Ground state of a quantum tree with five Dirichlet ends

The wires are AB, BC, BD, CF, JK, KM, LO of length 1; GH, HJ, GO, HO of length 2; CE, FG, FI, JL, KO, LO of length 3. On each, the Hamiltonian is −d²/dx². At an end marked O, ψ = 0. At the vertices A to M, ψ is continuous and its outgoing slopes add up to zero. Bound the lowest level λ₁.

Bounds are rounded outwards (lower ones down, upper ones up), and the tabulated energies are rounded up. Gaps come from the printed bounds.

The total length is 33, and cutting AB, BC, BD, CE, CF, FG, FI or KM would isolate a part from O, so rearrangement onto an interval with one free end gives λ₁ ≥ π²/4356 ≥ 0.00226.

The torsion function w solves −w″ = 1. Its vertex values, named after the vertices, obey Σ(own − neighbour's)/ℓ = Σℓ/2, summed over a vertex's wires, of lengths ℓ:

2A − 2B = 1
−2A + 6B − 2C − 2D = 3
−6B + 14C − 2E − 6F = 15
−2B + 2D = 1
−2C + 2E = 9
−6C + 10F − 2G − 2I = 21
−2F + 8G − 3H = 21
−G + 3H − J = 6
−2F + 2I = 9
−3H + 11J − 6K − 2L = 18
−6J + 14K − 6M = 15
−2J + 10L = 21
−2K + 2M = 1

So (A, B, C, D, E, F, G, H, I, J, K, L, M) = (4598, 4563, 4388, 4598, 4703, 3933, 1518, 936, 4248, 870, 810, 321, 845)/70.

wire | ℓ | w, with x from the first end | maximum | ∫w | ∫w²
AB | 1 | 2299/35 − x²/2 | 2299/35 at A | 65.52 | 4292.8
BC | 1 | 4563/70 − 2x − x²/2 | 65.19 at B | 64.02 | 4099.0
BD | 1 | 4563/70 + x − x²/2 | 2299/35 at D | 65.52 | 4292.8
CE | 3 | 2194/35 + 3x − x²/2 | 67.19 at E | 6897/35 | 12949.2
CF | 1 | 2194/35 − 6x − x²/2 | 2194/35 at C | 59.52 | 3546.0
FG | 3 | 3933/70 − 10x − x²/2 | 56.19 at F | 4167/35 | 5022.8
FI | 3 | 3933/70 + 3x − x²/2 | 2124/35 at I | 177.56 | 10514.2
GH | 2 | 759/35 − 221x/70 − x²/2 | 759/35 at G | 35.72 | 649.7
HJ | 2 | 468/35 + 37x/70 − x²/2 | 13.51 at x = 37/70 | 397/15 | 350.4
JK | 1 | 87/7 − 5x/14 − x²/2 | 87/7 at J | 145/12 | 146.1
JL | 3 | 87/7 − 39x/35 − x²/2 | 87/7 at J | 972/35 | 272.8
KM | 1 | 81/7 + x − x²/2 | 169/14 at M | 250/21 | 141.7
GO | 2 | 759/35 − 689x/70 − x²/2 | 759/35 at G | 22.35 | 328.2
HO | 2 | 468/35 − 199x/35 − x²/2 | 468/35 at H | 14.04 | 128.4
KO | 3 | 81/7 − 33x/14 − x²/2 | 81/7 at K | 549/28 | 162.0
LO | 3 | 321/70 − x/35 − x²/2 | 4.586 at L | 9.13 | 33.4
LO | 1 | 321/70 − 143x/35 − x²/2 | 4.586 at L | 2.38 | 7.4

For a positive function, the least value of −w″/w is a lower bound (Barta), so λ₁ ≥ 1/max w ≥ 0.01488. As a trial state, w gives λ₁ ≤ ∫w/∫w² ≈ 929.7/46937, at most 0.01981.

A bound on λ₂ comes from the trace of the Green function. Between vertices it is the inverse R of the conductance matrix, and 490R has the lower triangle

A: 3552
B: 3062 3062
C: 2572 2572 2572
D: 3062 3062 2572 3552
E: 2572 2572 2572 2572 4042
F: 2082 2082 2082 2082 2082 2082
G: 612 612 612 612 612 612 612
H: 244 244 244 244 244 244 244 488
I: 2082 2082 2082 2082 2082 2082 612 244 3552
J: 120 120 120 120 120 120 120 240 120 600
K: 90 90 90 90 90 90 90 180 90 450 705
L: 24 24 24 24 24 24 24 48 24 120 90 318
M: 90 90 90 90 90 90 90 180 90 450 705 90 1195

Setting ψ = 0 at all vertices lowers no level, and reduces Σ1/λₙ by T = Σℓ(Rᵤᵤ + Rᵤᵥ + Rᵥᵥ)/3 = (9676 + 8206 + 9676 + 27558 + 6736 + 9918 + 23148 + 2688 + 2656 + 1755 + 3114 + 2605 + 1224 + 976 + 2115 + 954 + 318)/1470 = 16189/210. It leaves the lowest levels π²/9 and π²/9. So 1/λ₁ ≤ T + 9/π², or λ₁ ≥ 0.01282, and 1/λ₂ ≤ T + 18/π² − 1/0.01981, or λ₂ ≥ 0.0351.

The energy of w is 929.7/46937 ≈ 0.01981, and its variance is 33/46937 − 0.01981² ≈ 0.000311. Temple's bound is 0.01981 − 0.000311/(0.0351 − 0.01981), which leaves nothing. Each further step solves −v″ = w and replaces w by v. The table gives its energy and variance, and Temple's bound both with λ₂ ≥ 0.0351 and with λ₂ ≥ 0.139, which an exact count of levels proves.

step | upper | variance | lower, with 0.0351 | with 0.139 | smaller gap/upper | time so far
1 | 0.01981 | 0.000311 | no bound | 0.01720 | 13% | <1 ms
2 | 0.0180591 | 3.48×10⁻⁶ | 0.017854 | 0.018030 | 0.16% | 3 ms
3 | 0.018031365 | 5.7×10⁻⁸ | 0.01802802 | 0.01803089 | 0.0026% | 6 ms
4 | 0.01803090575 | 9.45×10⁻¹⁰ | 0.0180308503 | 0.0180308979 | 4.4×10⁻⁵% | 9 ms